Twelve impenetrable particles of unequal masses

Point particles of masses 2, 3, 6, 3, 6, 6, 6, 3, 3, 6, 6 and 6 keep that order in a hard box of length 1. H = −Σ(1/mᵢ)∂ᵢ², and ψ vanishes at every contact, so this is a billiard in a 12-simplex. Bound its ground energy E, in units of π².

Bounds are rounded outwards (lower ones down, upper ones up). Percentages come from the printed bounds.

Equal masses m are free fermions with E = 650/m, and adding mass lowers E, so 325/3 ≤ E ≤ 325.

Let s₀, …, s₁₂ be the gaps. Their product φ is positive, and its local energy Hφ/φ, whose minimum is a lower bound (Barta), is 1/(s₀s₁) + 2/(3s₁s₂) + 1/(3s₂s₃) + 2/(3s₃s₄) + 1/(3s₄s₅) + 1/(3s₅s₆) + 1/(3s₆s₇) + 2/(3s₇s₈) + 2/(3s₈s₉) + 1/(3s₉s₁₀) + 1/(3s₁₀s₁₁) + 1/(3s₁₁s₁₂). Apply AM–GM with the weights (8, 5, 3, 6, 4, 4, 4, 5, 5, 4, 4, 5)/57. The resulting monomial is least at s = (8, 13, 8, 9, 10, 8, 8, 9, 10, 9, 8, 9, 5)/114, so π²E ≥ 8×57³/(5⁵·8⁴⁰·9³⁶·10²⁰·13¹³·15¹⁵·16⁸·18⁹·24²⁰·30⁵)^(1/57), or E ≥ 96.20.

Dropping the kinetic energy of every (k + 1)-th particle turns it into a wall that may stand anywhere. A block between walls costs e/length², and by Hölder the blocks together cost at least (Σ∛e)³. Unequal blocks are triangles and tetrahedra, certified by finite elements. Their e and all cube roots are rounded down.

k | frozen particles | blocks' masses and e | cost
1 | 1, 3, 5, 7, 9, 11 | (3) 1/3; (3) 1/3; (6) 1/6; (3) 1/3; (6) 1/6; (6) 1/6 | (0.693 + 0.693 + 0.550 + 0.693 + 0.550 + 0.550)³ ≥ 51.85
1 | 2, 4, 6, 8, 10, 12 | (2) 1/2; (6) 1/6; (6) 1/6; (6) 1/6; (3) 1/3; (6) 1/6 | (0.793 + 0.550 + 0.550 + 0.550 + 0.693 + 0.550)³ ≥ 50.08
2 | 1, 4, 7, 10 | (3, 6) 1.214; (6, 6) 5/6; (3, 3) 5/3; (6, 6) 5/6 | (1.066 + 0.941 + 1.185 + 0.941)³ ≥ 70.59
2 | 2, 5, 8, 11 | (2) 1/2; (6, 3) 1.214; (6, 6) 5/6; (3, 6) 1.214; (6) 1/6 | (0.793 + 1.066 + 0.941 + 1.066 + 0.550)³ ≥ 86.11
2 | 3, 6, 9, 12 | (2, 3) 2.062; (3, 6) 1.214; (6, 3) 1.214; (6, 6) 5/6 | (1.272 + 1.066 + 1.066 + 0.941)³ ≥ 82.02
3 | 1, 5, 9 | (3, 6, 3) 3.907; (6, 6, 3) 3.054; (6, 6, 6) 7/3 | (1.575 + 1.450 + 1.326)³ ≥ 82.36
3 | 2, 6, 10 | (2) 1/2; (6, 3, 6) 2.964; (6, 3, 3) 3.752; (6, 6) 5/6 | (0.793 + 1.436 + 1.553 + 0.941)³ ≥ 105.3
3 | 3, 7, 11 | (2, 3) 2.062; (3, 6, 6) 3.054; (3, 3, 6) 3.752; (6) 1/6 | (1.272 + 1.450 + 1.553 + 0.550)³ ≥ 112.3
3 | 4, 8, 12 | (2, 3, 6) 4.415; (6, 6, 6) 7/3; (3, 6, 6) 3.054 | (1.640 + 1.326 + 1.450)³ ≥ 86.11

Each particle moves in k of its k + 1 rows, so E ≥ 51.85 + 50.08 ≥ 101.9, E ≥ (70.59 + 86.11 + 82.02)/2 ≥ 119.3 and E ≥ (82.36 + 105.3 + 112.3 + 86.11)/3 ≥ 128.6. From above, try Πsᵃ, with a power a for each gap.

gap | adjacent Σ1/m | a | Σ(1/m)/(2a − 1) | mean s
s₀ | 1/2 | 3/2 | 1/4 | 4/50 = 0.080
s₁ | 1/2 + 1/3 = 5/6 | 7/4 | 1/3 | 4.5/50 = 0.090
s₂ | 1/3 + 1/6 = 1/2 | 3/2 | 1/4 | 4/50 = 0.080
s₃ | 1/6 + 1/3 = 1/2 | 3/2 | 1/4 | 4/50 = 0.080
s₄ | 1/3 + 1/6 = 1/2 | 3/2 | 1/4 | 4/50 = 0.080
s₅ | 1/6 + 1/6 = 1/3 | 5/4 | 2/9 | 3.5/50 = 0.070
s₆ | 1/6 + 1/6 = 1/3 | 5/4 | 2/9 | 3.5/50 = 0.070
s₇ | 1/6 + 1/3 = 1/2 | 3/2 | 1/4 | 4/50 = 0.080
s₈ | 1/3 + 1/3 = 2/3 | 7/4 | 4/15 | 4.5/50 = 0.090
s₉ | 1/3 + 1/6 = 1/2 | 3/2 | 1/4 | 4/50 = 0.080
s₁₀ | 1/6 + 1/6 = 1/3 | 5/4 | 2/9 | 3.5/50 = 0.070
s₁₁ | 1/6 + 1/6 = 1/3 | 5/4 | 2/9 | 3.5/50 = 0.070
s₁₂ | 1/6 | 1 | 1/6 | 3/50 = 0.060

With Σ(2a + 1) = 50 and the fourth column's sum, Dirichlet's integral gives π²E ≤ 49×48×(142/45)/4. A polynomial factor improves on it:

degree | terms | E ≤ | excess over 128.6 | time
0 | 1 | 188.0 | 46% | 10 ms
1 | 13 | 187.7 | 46% | 10 ms
2 | 91 | 172.7 | 34% | 30 ms
3 | 455 | 169.4 | 32% | 0.6 s

So 128.6 ≤ E ≤ 169.4, where the lower bound is that of k = 3. The last trial state has the mean gaps (0.080, 0.095, 0.081, 0.080, 0.080, 0.070, 0.070, 0.080, 0.089, 0.080, 0.070, 0.069, 0.056).